Raising a lower bound one three-body moment at a time: the out-of-plane π electrons of acrylonitrile with its C3–N bond stretched to 2.40 Å

Acrylonitrile (C₃H₃N, SMILES C=CC#N, with its heavy atoms numbered from the left), with its C3–N bond stretched from 1.15 to 2.40 Å. Bond lengths in Å: C1–C2 1.33. We keep 4 electrons in 4 localized RHF/6-31G* orbitals, and freeze the other 24. Filled in the mean field: 1 = π(C1–C2), 2 = π(C3–N). Empty: 3 = π*(C3–N), 4 = π*(C1–C2).

Let a_p and b_p remove an up and a down electron from orbital p, and E_pq = a_p†a_q + b_p†b_q. Then H = Σ h_pq E_pq + ½ Σ (pq|rs) (E_pq E_rs − δ_qr E_ps) is defined by these rounded integrals, with h_pq = h_qp and (pq|rs) = (qp|rs) = (rs|pq). Any others are set to zero. That can drop small repulsion integrals, apart from their mean field, which we add to h. With that and the rounding, this H is only a model of the active space. Energies are in millihartree.
h11 = −1287, h22 = −1024, h33 = −1001, h44 = −930, h12 = −54, h13 = 3, h14 = 65, h23 = −63, h24 = 28, h34 = 48
(11|11) = 428, (11|22) = 208, (11|33) = 270, (11|44) = 421, (22|22) = 381, (22|33) = 368, (22|44) = 213, (33|33) = 424, (33|44) = 249, (44|44) = 457
(12|12) = 25, (13|13) = 42, (14|14) = 112, (23|23) = 156, (24|24) = 46, (34|34) = 35
(11|12) = −4, (11|13) = −51, (11|14) = −22, (11|23) = 72, (11|24) = −60, (11|34) = 54, (22|12) = 15, (22|13) = 40, (22|14) = −17, (22|23) = −62, (22|24) = 61, (22|34) = −34, (33|12) = 41, (33|13) = 48, (33|14) = −44, (33|23) = 29, (33|24) = 40, (33|34) = 3, (44|12) = −25, (44|13) = −58, (44|14) = 17, (44|23) = 40, (44|24) = −68, (44|34) = 40
(12|13) = 19, (12|14) = −32, (12|23) = 33, (12|24) = 9, (12|34) = 11, (13|14) = 10, (13|23) = 13, (13|24) = 22, (13|34) = −17, (14|23) = −5, (14|24) = −24, (14|34) = −34, (23|24) = −51, (23|34) = 51, (24|34) = −22

E₀ is the lowest energy of this finite-basis H for N↑ = 2 up and N↓ = 2 down electrons. Write u_p = a_p†a_p and d_p = b_p†b_p for the occupations. ⟨H⟩ is linear in the moments, the expectation values of normal-ordered products, which make up the reduced density matrices (RDMs). As H is real, we can take the state to be real, so that a product and its adjoint have the same moment. We also average every state over exchanging up and down, so that ⟨d1⟩ = ⟨u1⟩ and so on. Minimizing ⟨H⟩ over all values of the moments that meet a chosen set of necessary conditions is a semidefinite program, and gives a lower bound (the variational 2-RDM method, or bootstrap).

The N-representability conditions that we impose are:
- Sum rules: ⟨(N↑ − 2)X⟩ = ⟨(N↓ − 2)X⟩ = 0, where X is 1, a_p†a_q or b_p†b_q.
- Products of occupations have the moments of some probability distribution over determinants. Any other moment has the box bounds ±0.5.
- The square O†O has ⟨O†O⟩ ≥ 0 for every real combination O of the operators in a chosen basis, so that their moment matrix ⟨A†B⟩ is positive semidefinite. It has a block for each way of changing N↑ and N↓, up to exchanging them: a†a (with b†b and 1), a†b, aa, ba, a†a†, a†b†, a and a†. Complete blocks give the P (pair), Q (hole pair) and G (particle–hole) conditions.

This H is small enough to diagonalize, so we do that first. To make a trial state, we take the main kets of the exact lowest state, and optimize and round their amplitudes. This trial state, which we don't normalize, gives an upper bound. In its kets, pq creates the singlet pair a_p†b_q† + a_q†b_p†, and pp creates a_p†b_p†.
ψ = 50|11 22⟩ − 29|11 33⟩ + 15|11 34⟩ − 8|11 44⟩ − 8|22 44⟩ − 7|13 24⟩ − 6|12 44⟩ + 5|11 23⟩ + 5|33 44⟩ − 4|11 24⟩ − 3|14 23⟩ + |12 33⟩ − |23 44⟩
Its energy is U ≈ −3191.499, and its correlation energy, counted from its first ket, is 160. The orbitals hold 1.90, 1.28, 0.56 and 0.26 electrons. By the gap we mean U minus the lower bound, and by a gain or loss a rise or fall of the lower bound.

Let T be a product that moves one or two electrons, and let Π project on a pattern of occupations of some spin orbitals that T leaves alone, its spectators. The Cauchy–Schwarz inequality gives |⟨ΠT⟩| ≤ √(⟨ΠT†T⟩⟨ΠTT†⟩), which is the condition from a 2×2 moment matrix. For T = a1†a2, say, T†T = u2(1 − u1) and TT† = u1(1 − u2). So the right side has the probabilities of the determinants that ΠT acts on and leads to, and our distribution gives both. With one spectator for a T that moves two electrons, or two for a T that moves one, the left sides for all the patterns share a single new three-body moment z: the average of T times the spectators' occupations. Each confines z to an interval, and if the intervals don't meet, the minimizer is ruled out.

We start with these operators in the basis:
Complete blocks: aa, ba, a†a†, a†b†
The bound is then −3231.9.

At each step we add one three-body moment with its inequalities. A candidate's conflict is the highest lower end of its intervals minus the lowest upper end, which is never positive in a true state. We work it out for every new moment whose patterns can all occur. Where it is positive, we shortlist the moments with the largest conflicts, the best by a cheap score that uses ψ, and a few at random. We try each candidate by solving again, and keep the best. Those that we show or work through are picked afterwards: the winner, and a random sample of the others. Choices are made before rounding, and ties or very near ties are broken arbitrarily. Gains, losses and computed bounds follow from the rounded gaps, so a very small gain or loss shows as zero. Moments, matrix entries, weights and other diagnostics are each rounded from unrounded values, so they can disagree in the last digits, or show as zero when small. Numbers are computed in floating point unless they are called proved. Proved bounds are rounded outwards, and the windows between them come from the printed numbers, as do percentages. By the minimizer we mean the optimal moments, taken near their analytic centre if they aren't unique.

Step 1. The gap is 40.4. We try 18 candidates, and show 8.
The off-diagonal moments that lower the minimizer's energy most, relative to ψ, are ⟨d4a1†a3⟩ = 0.12 (0.01 in ψ; coefficient −232 in ⟨H⟩, counting every term with this moment), ⟨a2†b3†b4a3⟩ = −0.07 (0.02 in ψ; coefficient 204 in ⟨H⟩), ⟨a1†b2†b3a2⟩ = −0.13 (0.00 in ψ; coefficient 132 in ⟨H⟩) and ⟨a1†a2†a4a3⟩ = −0.20 (−0.05 in ψ; coefficient 108 in ⟨H⟩).
The minimizer's likeliest determinants, leaving out mirror images, have these probabilities (and in ψ): u1u2d1d2 0.49 (0.59), u1u3d1d3 0.10 (0.20), u3u4d3d4 0.070 (0.0059), u1u3d2d4 0.052 (0.0021), u1u3d1d4 0.052 (0.053), u1u2d1d3 0.020 (0.0059), u1u4d2d4 0.014 (0.0085).
(a) Take T = a1†a3 and z = ⟨d3d4T⟩. The minimizer has ⟨T⟩ = 0.047 (0.01 in ψ; coefficient 12 in ⟨H⟩), ⟨d3T⟩ = −0.046 (0.00 in ψ; coefficient 192 in ⟨H⟩) and ⟨d4T⟩ = 0.120 (0.01 in ψ; coefficient −232 in ⟨H⟩).
For d3 = 1 and d4 = 1, |z| ≤ √(0.070 × 0.0035) = 0.016.
For d3 = 1 and d4 = 0, |⟨d3T⟩ − z| ≤ √(0.0026 × 0.078) = 0.014, so −0.060 ≤ z ≤ −0.032.
For d3 = 0 and d4 = 1, |⟨d4T⟩ − z| ≤ √(0.0124 × 0.027) = 0.018, so 0.102 ≤ z ≤ 0.138.
For d3 = 0 and d4 = 0, |⟨T⟩ − ⟨d3T⟩ − ⟨d4T⟩ + z| ≤ √(0.00099 × 0.50) = 0.022, so 0.005 ≤ z ≤ 0.049.
The conflict is 0.134, and adding z gains 2.0.
(b) Take T = a1†a2†a4a3 and z = ⟨d3T⟩. The minimizer has ⟨T⟩ = −0.201 (−0.05 in ψ; coefficient 108 in ⟨H⟩).
For d3 = 1, |z| ≤ √(0.073 × 0.0214) = 0.040.
For d3 = 0, |⟨T⟩ − z| ≤ √(0.0074 × 0.505) = 0.061, so −0.262 ≤ z ≤ −0.140.
The conflict is 0.100, and adding z gains 0.7.
Other candidates:
T | spectators | conflict | gain
a1†a3 | d2, d3 | 0.12 | 4.2
a2†a4 | d1, d4 | 0.12 | 5.1
a2†a4 | d2, d3 | 0.12 | 5.1
a3†a4 | d1, d4 | 0.084 | 5.0
a3†a4 | d2, d3 | 0.084 | 5.0
a1†b2†b3a2 | u3 | 0.088 | 1.0
We keep T = a2†a4 with spectators d1 and d4.

Step 2. The gap is 35.3. We try 15 candidates, and show 11.
(a) Take T = a1†a2†a4a3 and z = ⟨d2T⟩. The minimizer has ⟨T⟩ = −0.177 (−0.05 in ψ; coefficient 108 in ⟨H⟩).
For d2 = 1, |z| ≤ √(0.00099 × 0.56) = 0.024.
For d2 = 0, |⟨T⟩ − z| ≤ √(0.055 × 0.0363) = 0.045, so −0.222 ≤ z ≤ −0.132.
The conflict is 0.108, and adding z gains 0.7.
(b) Take T = a3†a4 and z = ⟨d1d4T⟩. The minimizer has ⟨T⟩ = −0.124 (−0.147 in ψ; coefficient 192 in ⟨H⟩), ⟨d1T⟩ = −0.150 (−0.144 in ψ; coefficient 216 in ⟨H⟩) and ⟨d4T⟩ = −0.043 (−0.0424 in ψ; coefficient 160 in ⟨H⟩).
For d1 = 1 and d4 = 1, |z| ≤ √(0 × 0.028) = 0.000.
For d1 = 1 and d4 = 0, |⟨d1T⟩ − z| ≤ √(0.0772 × 0.185) = 0.120, so −0.270 ≤ z ≤ −0.030.
For d1 = 0 and d4 = 1, |⟨d4T⟩ − z| ≤ √(0.037 × 0.0171) = 0.025, so −0.068 ≤ z ≤ −0.018.
For d1 = 0 and d4 = 0, |⟨T⟩ − ⟨d1T⟩ − ⟨d4T⟩ + z| ≤ √(0.0043 × 0) = 0.000, so −0.069 ≤ z ≤ −0.069.
The conflict is 0.069, and adding z gains 3.4.
Other candidates:
T | spectators | conflict | gain
a2†a4 | d2, d4 | 0.0023 | 0.0
a3†a4 | u1, d2 | 0.057 | 1.8
a3†a4 | u2, d2 | 0.057 | 1.8
a3†a4 | d1, d2 | 0.055 | 1.8
a3†a4 | d2, d3 | 0.069 | 3.4
a1†b2†b4a2 | u3 | 0.11 | 0.5
a1†b2†b4a2 | u4 | 0.11 | 0.5
a1†b2†b4a2 | d1 | 0.10 | 0.5
a1†b3†b2a4 | u2 | 0.029 | 0.0
We keep T = a3†a4 with spectators d1 and d4.

Step 3. The gap is 31.9. We try 17 candidates, and show 10.
Off the diagonal, the energy is lowered most by ⟨a1†b1†b4a4⟩ = −0.20 (−0.13 in ψ; coefficient 224 in ⟨H⟩), ⟨a1†a2†a4a3⟩ = −0.16 (−0.05 in ψ; coefficient 108 in ⟨H⟩), ⟨d4a1†a3⟩ = 0.040 (0.008 in ψ; coefficient −232 in ⟨H⟩) and ⟨d3a1†a3⟩ = −0.04 (0.00 in ψ; coefficient 192 in ⟨H⟩).
Take T = a1†a2†a4a3 and z = ⟨d1T⟩. The minimizer has ⟨T⟩ = −0.160 (−0.05 in ψ; coefficient 108 in ⟨H⟩).
For d1 = 1, |z| ≤ √(0 × 0.61) = 0.000.
For d1 = 0, |⟨T⟩ − z| ≤ √(0.045 × 0.00018) = 0.003, so −0.163 ≤ z ≤ −0.157.
The conflict is 0.157, and adding z gains 3.4.
Other candidates:
T | spectators | conflict | gain
a1†a3 | d2, d3 | 0.029 | 0.7
a1†a3 | d3, d4 | 0.055 | 0.5
a1†a2†a4a3 | d2 | 0.11 | 0.3
a1†b2†b1a3 | u2 | 0.028 | 0.0
a1†b2†b4a3 | d1 | 0.033 | 0.0
a1†b2†b4a3 | d3 | 0.033 | 0.0
a1†b3†b4a3 | u2 | 0.048 | 0.3
a1†b3†b4a3 | d1 | 0.037 | 0.3
a1†b3†b4a4 | d1 | 0.0079 | 0.0
We keep T = a1†a2†a4a3 with spectator d1.

Step 4. The gap is 28.46. We try 15 candidates, and show 8.
The minimizer's likeliest determinants, leaving out mirror images, have these probabilities (and in ψ): u1u2d1d2 0.49 (0.59), u1u3d1d3 0.18 (0.20), u2u4d2d4 0.044 (0.015), u1u3d1d4 0.039 (0.053), u1u2d1d4 0.023 (0.0038), u1u4d2d3 0.020 (0.012), u1u2d1d3 0.018 (0.0059).
(a) Take T = a3†a4 and z = ⟨u1d3T⟩. The minimizer has ⟨T⟩ = −0.132 (−0.147 in ψ; coefficient 192 in ⟨H⟩), ⟨u1T⟩ = −0.156 (−0.138 in ψ; coefficient 176 in ⟨H⟩) and ⟨d3T⟩ = −0.071 (−0.100 in ψ; coefficient 12 in ⟨H⟩).
For u1 = 1 and d3 = 1, |z| ≤ √(0.0588 × 0.195) = 0.107.
For u1 = 1 and d3 = 0, |⟨u1T⟩ − z| ≤ √(0.0363 × 0.065) = 0.049, so −0.205 ≤ z ≤ −0.107.
For u1 = 0 and d3 = 1, |⟨d3T⟩ − z| ≤ √(0.013 × 0.0012) = 0.004, so −0.075 ≤ z ≤ −0.067.
For u1 = 0 and d3 = 0, |⟨T⟩ − ⟨u1T⟩ − ⟨d3T⟩ + z| ≤ √(0.046 × 0.0202) = 0.030, so −0.125 ≤ z ≤ −0.065.
The conflict is 0.032, and adding z gains 1.39.
(b) Take T = a3†a4 and z = ⟨u2d2T⟩. The minimizer has ⟨T⟩ = −0.1322 (−0.147 in ψ; coefficient 192 in ⟨H⟩), ⟨u2T⟩ = 0.0243 (−0.009 in ψ; coefficient 68 in ⟨H⟩) and ⟨d2T⟩ = −0.0285 (−0.007 in ψ; coefficient −136 in ⟨H⟩).
For u2 = 1 and d2 = 1, |z| ≤ √(0.0462 × 0.00121) = 0.0075.
For u2 = 1 and d2 = 0, |⟨u2T⟩ − z| ≤ √(0.01272 × 0.0202) = 0.0160, so 0.0083 ≤ z ≤ 0.0403.
For u2 = 0 and d2 = 1, |⟨d2T⟩ − z| ≤ √(0.0431 × 0.02647) = 0.0338, so −0.0623 ≤ z ≤ 0.0053.
For u2 = 0 and d2 = 0, |⟨T⟩ − ⟨u2T⟩ − ⟨d2T⟩ + z| ≤ √(0.05209 × 0.2334) = 0.1103, so 0.0177 ≤ z ≤ 0.2383.
The conflict is 0.0124, and adding z gains 0.27.
Other candidates:
T | spectators | conflict | gain
a1†a3 | u4, d3 | 0.050 | 0.40
a3†a4 | u2, d1 | 0.031 | 1.19
a1†b2†b4a2 | u3 | 0.054 | 0.11
a1†b2†b4a2 | u4 | 0.054 | 0.11
a1†b2†b4a2 | d1 | 0.049 | 0.10
a1†b3†b4a4 | d1 | 0.063 | 0.42
We keep T = a3†a4 with spectators u1 and d3.

Step 5. The gap is 27.07. We try 15 candidates, and show 9.
Off the diagonal, the energy is lowered most by ⟨d4a1†a3⟩ = 0.04 (0.01 in ψ; coefficient −232 in ⟨H⟩), ⟨d3a1†a3⟩ = −0.04 (0.00 in ψ; coefficient 192 in ⟨H⟩), ⟨a1†b1†b4a4⟩ = −0.164 (−0.131 in ψ; coefficient 224 in ⟨H⟩) and ⟨a2†b3†b2a3⟩ = −0.022 (0.000 in ψ; coefficient 312 in ⟨H⟩).
(a) Take T = a3†a4 and z = ⟨u1d1T⟩. The minimizer has ⟨T⟩ = −0.128 (−0.147 in ψ; coefficient 192 in ⟨H⟩), ⟨u1T⟩ = −0.149 (−0.138 in ψ; coefficient 176 in ⟨H⟩) and ⟨d1T⟩ = −0.142 (−0.1445 in ψ; coefficient 216 in ⟨H⟩).
For u1 = 1 and d1 = 1, |z| ≤ √(0.0719 × 0.231) = 0.129.
For u1 = 1 and d1 = 0, |⟨u1T⟩ − z| ≤ √(0.0152 × 0.026) = 0.020, so −0.169 ≤ z ≤ −0.129.
For u1 = 0 and d1 = 1, |⟨d1T⟩ − z| ≤ √(0.0100 × 0.015) = 0.012, so −0.154 ≤ z ≤ −0.130.
For u1 = 0 and d1 = 0, |⟨T⟩ − ⟨u1T⟩ − ⟨d1T⟩ + z| ≤ √(0.042 × 0.0016) = 0.008, so −0.171 ≤ z ≤ −0.155.
The conflict is 0.026, and adding z gains 0.72.
(b) Take T = a1†b3†b4a4 and z = ⟨d2T⟩. The minimizer has ⟨T⟩ = 0.053 (0.01 in ψ; coefficient −136 in ⟨H⟩).
For d2 = 1, |z| ≤ √(0.042 × 0) = 0.000.
For d2 = 0, |⟨T⟩ − z| ≤ √(0 × 0.19) = 0.000, so 0.053 ≤ z ≤ 0.053.
The conflict is 0.053, and adding z gains 0.40.
Other candidates:
T | spectators | conflict | gain
a1†a2 | u3, d1 | 0.022 | 0.56
a1†a2 | u4, d1 | 0.022 | 0.56
a1†a3 | u2, d3 | 0.070 | 0.63
a1†a3 | u4, d3 | 0.070 | 0.63
a3†a4 | u2, d2 | 0.032 | 0.61
a1†a4†a3a2 | d4 | 0.0019 | 0.00
a1†b3†b4a3 | u2 | 0.019 | 0.03
We keep T = a3†a4 with spectators u1 and d1.

Step 6. The gap is 26.35. We try 18 candidates, and show 8.
(a) Take T = a1†a2 and z = ⟨u4d1T⟩. The minimizer has ⟨T⟩ = 0.036 (0.051 in ψ; coefficient −216 in ⟨H⟩), ⟨d1T⟩ = 0.025 (0.040 in ψ; coefficient −16 in ⟨H⟩) and ⟨u4T⟩ = 0.058 (0.033 in ψ; coefficient −4 in ⟨H⟩).
For u4 = 1 and d1 = 1, |z| ≤ √(0.000082 × 0.075) = 0.002.
For u4 = 1 and d1 = 0, |⟨u4T⟩ − z| ≤ √(0.048 × 0.0067) = 0.018, so 0.040 ≤ z ≤ 0.076.
For u4 = 0 and d1 = 1, |⟨d1T⟩ − z| ≤ √(0.0067 × 0.231) = 0.039, so −0.014 ≤ z ≤ 0.064.
For u4 = 0 and d1 = 0, |⟨T⟩ − ⟨d1T⟩ − ⟨u4T⟩ + z| ≤ √(0.0032 × 0.018) = 0.008, so 0.039 ≤ z ≤ 0.055.
The conflict is 0.038, and adding z gains 1.07.
(b) Take T = a1†b2†b4a2 and z = ⟨d1T⟩. The minimizer has ⟨T⟩ = −0.067 (0.02 in ψ; coefficient 36 in ⟨H⟩).
For d1 = 1, |z| ≤ √(0.0067 × 0.033) = 0.015.
For d1 = 0, |⟨T⟩ − z| ≤ √(0.0012 × 0.0067) = 0.003, so −0.070 ≤ z ≤ −0.064.
The conflict is 0.049, and adding z gains 0.09.
Other candidates:
T | spectators | conflict | gain
a1†a2 | u3, d3 | 0.010 | 0.06
a1†a3 | u4, d3 | 0.057 | 0.51
a1†a3 | d1, d2 | 0.0069 | 0.05
a1†a3†a4a2 | d1 | 0.072 | 2.20
a1†b2†b4a2 | u3 | 0.051 | 0.10
a1†b3†b4a4 | d1 | 0.042 | 0.31
We keep T = a1†a3†a4a2 with spectator d1.

Step 7. The gap is 24.15. We try 15 candidates, and show 9.
Off the diagonal, the energy is lowered most by ⟨d4a1†a3⟩ = 0.06 (0.01 in ψ; coefficient −232 in ⟨H⟩), ⟨a1†b1†b4a4⟩ = −0.17 (−0.13 in ψ; coefficient 224 in ⟨H⟩), ⟨a1†a2†a4a3⟩ = −0.12 (−0.05 in ψ; coefficient 108 in ⟨H⟩) and ⟨d3a1†a3⟩ = −0.035 (−0.001 in ψ; coefficient 192 in ⟨H⟩).
The minimizer's likeliest determinants, leaving out mirror images, have these probabilities (and in ψ): u1u2d1d2 0.55 (0.59), u1u3d1d3 0.15 (0.20), u1u3d1d4 0.044 (0.053), u2u4d2d4 0.027 (0.015), u1u2d1d4 0.022 (0.0038), u3u4d3d4 0.022 (0.0059), u1u3d3d4 0.020 (0.0000).
(a) Take T = a1†a2†a4a3 and z = ⟨d2T⟩. The minimizer has ⟨T⟩ = −0.122 (−0.05 in ψ; coefficient 108 in ⟨H⟩).
For d2 = 1, |z| ≤ √(0.00139 × 0.56) = 0.028.
For d2 = 0, |⟨T⟩ − z| ≤ √(0.042 × 0.0328) = 0.037, so −0.159 ≤ z ≤ −0.085.
The conflict is 0.057, and adding z gains 0.06.
(b) Take T = a1†b4†b2a3 and z = ⟨d1T⟩. The minimizer has ⟨T⟩ = −0.029 (0.01 in ψ; coefficient 88 in ⟨H⟩).
For d1 = 1, |z| ≤ √(0 × 0.030) = 0.000.
For d1 = 0, |⟨T⟩ − z| ≤ √(0.0032 × 0.00090) = 0.002, so −0.031 ≤ z ≤ −0.027.
The conflict is 0.027, and adding z gains 0.12.
Other candidates:
T | spectators | conflict | gain
a1†a2 | d1, d2 | 0.0055 | 0.01
a1†a3 | d1, d4 | 0.046 | 1.60
a1†a3 | d2, d3 | 0.046 | 1.60
a1†a4 | u2, d2 | 0.026 | 0.09
a1†b2†b4a2 | u4 | 0.030 | 0.04
a1†b3†b4a3 | u4 | 0.024 | 0.09
a1†b4†b2a3 | d3 | 0.027 | 0.12
We keep T = a1†a3 with spectators d1 and d4.

Step 8. The gap is 22.55. We try 14 candidates, and show 8.
(a) Take T = a1†a2 and z = ⟨d1d4T⟩. The minimizer has ⟨T⟩ = 0.0301 (0.051 in ψ; coefficient −216 in ⟨H⟩), ⟨d1T⟩ = 0.0283 (0.040 in ψ; coefficient −16 in ⟨H⟩) and ⟨d4T⟩ = 0.0463 (0.0473 in ψ; coefficient −100 in ⟨H⟩).
For d1 = 1 and d4 = 1, |z| ≤ √(0.01220 × 0.0462) = 0.0237.
For d1 = 1 and d4 = 0, |⟨d1T⟩ − z| ≤ √(0.01165 × 0.2398) = 0.0529, so −0.0246 ≤ z ≤ 0.0812.
For d1 = 0 and d4 = 1, |⟨d4T⟩ − z| ≤ √(0.0308 × 0.02388) = 0.0271, so 0.0192 ≤ z ≤ 0.0734.
For d1 = 0 and d4 = 0, |⟨T⟩ − ⟨d1T⟩ − ⟨d4T⟩ + z| ≤ √(0.00321 × 0.0122) = 0.0063, so 0.0382 ≤ z ≤ 0.0508.
The conflict is 0.0145, and adding z gains 0.16.
(b) Take T = a1†b3†b1a4 and z = ⟨d2T⟩. The minimizer has ⟨T⟩ = 0.0260 (−0.007 in ψ; coefficient 40 in ⟨H⟩).
For d2 = 1, |z| ≤ √(0.0053 × 0) = 0.0000.
For d2 = 0, |⟨T⟩ − z| ≤ √(0.00450 × 0.0130) = 0.0076, so 0.0184 ≤ z ≤ 0.0336.
The conflict is 0.0184, and adding z gains 0.26.
Other candidates:
T | spectators | conflict | gain
a1†a2 | u3, d2 | 0.018 | 0.04
a1†a2 | u4, d4 | 0.020 | 0.10
a1†a3 | u2, d3 | 0.037 | 0.24
a1†a3 | u4, d3 | 0.037 | 0.24
a1†b2†b4a3 | d1 | 0.019 | 0.06
a1†b4†b2a3 | d1 | 0.0089 | 0.01
We keep T = a1†b3†b1a4 with spectator d2.

Step 9. The gap is 22.29. We try 14 candidates, and show 8.
Off the diagonal, the energy is lowered most by ⟨a1†b1†b4a4⟩ = −0.17 (−0.13 in ψ; coefficient 224 in ⟨H⟩), ⟨a1†a2†a4a3⟩ = −0.12 (−0.05 in ψ; coefficient 108 in ⟨H⟩), ⟨d3a1†a3⟩ = −0.034 (−0.001 in ψ; coefficient 192 in ⟨H⟩) and ⟨u3a1†a4⟩ = 0.05 (0.01 in ψ; coefficient −108 in ⟨H⟩).
(a) Take T = a1†a3 and z = ⟨u2d3T⟩. The minimizer has ⟨T⟩ = 0.020 (0.011 in ψ; coefficient 12 in ⟨H⟩), ⟨u2T⟩ = −0.019 (0.005 in ψ; coefficient 28 in ⟨H⟩) and ⟨d3T⟩ = −0.034 (−0.001 in ψ; coefficient 192 in ⟨H⟩).
For u2 = 1 and d3 = 1, |z| ≤ √(0.0051 × 0.014) = 0.008.
For u2 = 1 and d3 = 0, |⟨u2T⟩ − z| ≤ √(0.0096 × 0.578) = 0.074, so −0.093 ≤ z ≤ 0.055.
For u2 = 0 and d3 = 1, |⟨d3T⟩ − z| ≤ √(0.0305 × 0.052) = 0.040, so −0.074 ≤ z ≤ 0.006.
For u2 = 0 and d3 = 0, |⟨T⟩ − ⟨u2T⟩ − ⟨d3T⟩ + z| ≤ √(0.0112 × 0.034) = 0.020, so −0.093 ≤ z ≤ −0.053.
The conflict is 0.045, and adding z gains 0.41.
(b) Take T = a1†b2†b1a2 and z = ⟨u4T⟩. The minimizer has ⟨T⟩ = −0.0240 (0.02 in ψ; coefficient 50 in ⟨H⟩).
For u4 = 1, |z| ≤ √(0.00790 × 0.0095) = 0.0087.
For u4 = 0, |⟨T⟩ − z| ≤ √(0.0095 × 0.00790) = 0.0087, so −0.0327 ≤ z ≤ −0.0153.
The conflict is 0.0066, and adding z gains 0.00.
Other candidates:
T | spectators | conflict | gain
a1†a2 | u4, d2 | 0.025 | 0.06
a1†a2 | d2, d3 | 0.013 | 0.09
a1†a3 | u4, d3 | 0.045 | 0.41
a3†a4 | u2, d2 | 0.0046 | 0.01
a1†b2†b4a3 | u2 | 0.031 | 0.05
a1†b2†b4a3 | d1 | 0.030 | 0.06
We keep T = a1†a3 with spectators u2 and d3.

With 9 three-body moments, the bound is −3213.38 and the gap is 21.88. We stop here, because our limited search finds no candidate that gains much, though a wider one might. This is what each of the earlier moments is now worth:
T | spectators | gain when added | loss if removed now
a2†a4 | d1, d4 | 5.1 | 0.57
a3†a4 | d1, d4 | 3.4 | 1.60
a1†a2†a4a3 | d1 | 3.4 | 5.80
a3†a4 | u1, d3 | 1.39 | 0.01
a3†a4 | u1, d1 | 0.72 | 3.46
a1†a3†a4a2 | d1 | 2.20 | 2.70
a1†a3 | d1, d4 | 1.60 | 1.54
a1†b3†b1a4 | d2 | 0.26 | 0.43
Adding all the 231 other such moments whose patterns can all occur would leave a gap of 21.39.
For comparison, complete P, Q and G conditions with our distribution over determinants but none of these inequalities would leave a gap of 4.32. Adding the T1 and T2 conditions as well, ⟨O†O + OO†⟩ ≥ 0 for every cubic O, would leave 1.198.

The sum-of-squares certificate for the conditions that we chose, rounded to rational numbers and verified in exact arithmetic, proves E₀ ≥ −3213.38.

With the trial state, we have proved −3213.38 ≤ E₀ ≤ −3191.49, a window of 21.89, or 14% of ψ's correlation energy. Our earlier diagonalization gave E₀ ≈ −3192.70, so the lower bound is off by 20.68 and the upper by 1.21.